Bottom of the lowest band, from local energies, in a square lattice with plane group p4

A particle in the infinite continuum has H = −∇² + V, where

V = −6 C₁ − 2 C₂ − 3 C₃
C₁ = cos x cos y
C₂ = cos(2x + y) + cos(x − 2y)
C₃ = cos(2x − y) + cos(x + 2y)

Lengths are in units of a/2π and energies of (2πħ/a)²/2m, for a square of side a. Reciprocal vectors G = (h, j) have integer entries, and |G|² = h² + j². Bound the least energy E₀, which is measured from V's mean.

Bounds are rounded outwards (lower ones down, upper ones up). Percentages come from the printed numbers.

Term by term, V ≥ v = −(6×1 + 2×2 + 3×2) = −16. To improve on E₀ ≥ −16, write H = (∇ + ∇S)†·(∇ + ∇S) + ε, with S real and periodic. Here ε = V + ∇²S − |∇S|² is the local energy of exp(−S). The first term is nonnegative and annihilates exp(−S), so min ε ≤ E₀ ≤ max ε (Barta).

Build S from C₁, C₂ and C₃. Each symmetrized wave C below has −∇²C = tC, so its coefficient in ∇Cᵢ·∇Cⱼ is that in CᵢCⱼ times (tᵢ + tⱼ − t)/2.

wave | t | size at most
C₁ | 2 | 1
C₂ | 5 | 2
C₃ | 5 | 2
C₄ = cos x + cos y | 1 | 2
C₅ = cos 2x + cos 2y | 4 | 2
C₆ = cos 2x cos 2y | 8 | 1
C₇ = cos 3x + cos 3y | 9 | 2
C₈ = cos(3x + y) + cos(x − 3y) | 10 | 2
C₉ = cos(3x − y) + cos(x + 3y) | 10 | 2
C₁₀ = cos(3x + 2y) + cos(2x − 3y) | 13 | 2
C₁₁ = cos(3x − 2y) + cos(2x + 3y) | 13 | 2
C₁₂ = cos 4x + cos 4y | 16 | 2
C₁₃ = cos 3x cos 3y | 18 | 1
C₁₄ = cos(4x + 2y) + cos(2x − 4y) | 20 | 2
C₁₅ = cos(4x − 2y) + cos(2x + 4y) | 20 | 2

C₁² = 1/4 + (1/4) C₅ + (1/4) C₆, so |∇C₁|² = 1/2 − (1/2) C₆
C₁C₂ = (1/4) C₄ + (1/4) C₃ + (1/4) C₇ + (1/4) C₁₀, so ∇C₁·∇C₂ = (3/4) C₄ + (1/4) C₃ − (1/4) C₇ − (3/4) C₁₀
C₁C₃ = (1/4) C₄ + (1/4) C₂ + (1/4) C₇ + (1/4) C₁₁, so ∇C₁·∇C₃ = (3/4) C₄ + (1/4) C₂ − (1/4) C₇ − (3/4) C₁₁
C₂² = 1 + C₉ + (1/2) C₁₄, so |∇C₂|² = 5 − (5/2) C₁₄
C₂C₃ = C₁ + (1/2) C₅ + (1/2) C₁₂ + C₁₃, so ∇C₂·∇C₃ = 4 C₁ + (3/2) C₅ − (3/2) C₁₂ − 4 C₁₃
C₃² = 1 + C₈ + (1/2) C₁₅, so |∇C₃|² = 5 − (5/2) C₁₅

For S = s₁C₁ + s₂C₂ + s₃C₃, ε has mean −0.5 s₁² − 5 s₂² − 5 s₃², and its terms include C₁ times −6 − 2 s₁ − 8 s₂s₃, C₂ times −2 − 5 s₂ − 0.5 s₁s₃ and C₃ times −3 − 5 s₃ − 0.5 s₁s₂.

The coefficients −3, −0.4 and −0.6 would make ∇²S cancel V. Tuned for a term-by-term estimate, S = −0.5 C₃ gives
ε = −1.25 − 6 C₁ − 2 C₂ − 0.5 C₃ + 0.625 C₁₅.
The waves add up to at most 12.250 in size, so E₀ ≥ −13.50.

Tuned for the true minimum, S = −2.3 C₁ − 0.1 C₂ − 0.14 C₃ gives
ε = −2.793 − 1.512 C₁ − 1.661 C₂ − 2.415 C₃ − 0.828 C₄ − 0.042 C₅ + 2.645 C₆ + 0.276 C₇ + 0.345 C₁₀ + 0.483 C₁₁ + 0.042 C₁₂ + 0.112 C₁₃ + 0.025 C₁₄ + 0.049 C₁₅.
Subdivision proves −9.25 ≤ ε ≤ 6.3 everywhere.

Since min ε is concave in S, it can be maximized numerically, and then proved by subdivision. The listed waves join S in order of their terms' sizes in the last ε above. The shortfall is measured from the upper end of −8.71840 ≤ E₀ ≤ −8.71839, which Ritz's method and a Schur complement give in 448 fully symmetric functions (the ground state is positive, so it has that symmetry).

waves in S | rounded coefficients of C₁, C₂, C₃ | E₀ ≥ | relative shortfall | time
C₁, C₂ and C₃ | −2.3, −0.09, −0.14 | −9.24 | 6.0% | 66 ms
+ C₄, C₆ | −2.0, 0.04, 0.01 | −8.7258 | 0.085% | 0.2 s
+ C₇, C₁₀, C₁₁ | −2.3, 0.08, 0.03 | −8.7202 | 0.021% | 0.9 s

Second-order perturbation theory gives −6²×(1/4)/2 − 2²×1/5 − 3²×1/5 ≈ −7.100, which is provably too high, by about 19% of |E₀|.

Scale V by λ, and compare the first row's bound and relative shortfall with those of the Schur complement on the 6 functions of least t, which lowers λV among the rest to a floor proved afresh for each λ. Barta's bounds use the unrounded coefficients.

λ | E₀ at most | floor of λV | rounded coefficients in S | Barta | Schur
0.25 | −0.751 | −4 | −0.77, −0.058, −0.086 | −1.228 (64%) | −0.793 (5.6%)
1 | −8.71839 | −16 | −2.3, −0.09, −0.14 | −9.24 (6.0%) | −11.50 (32%)
4 | −48.82 | −64 | −5.7, −0.14, −0.21 | −49.32 (1.0%) | −66.9 (37%)
16 | −225.06 | −256 | −13, −0.2, −0.4 | −225.54 (0.21%) | −293 (30%)

Barta's bound is the higher only at λ = 1, 4 and 16.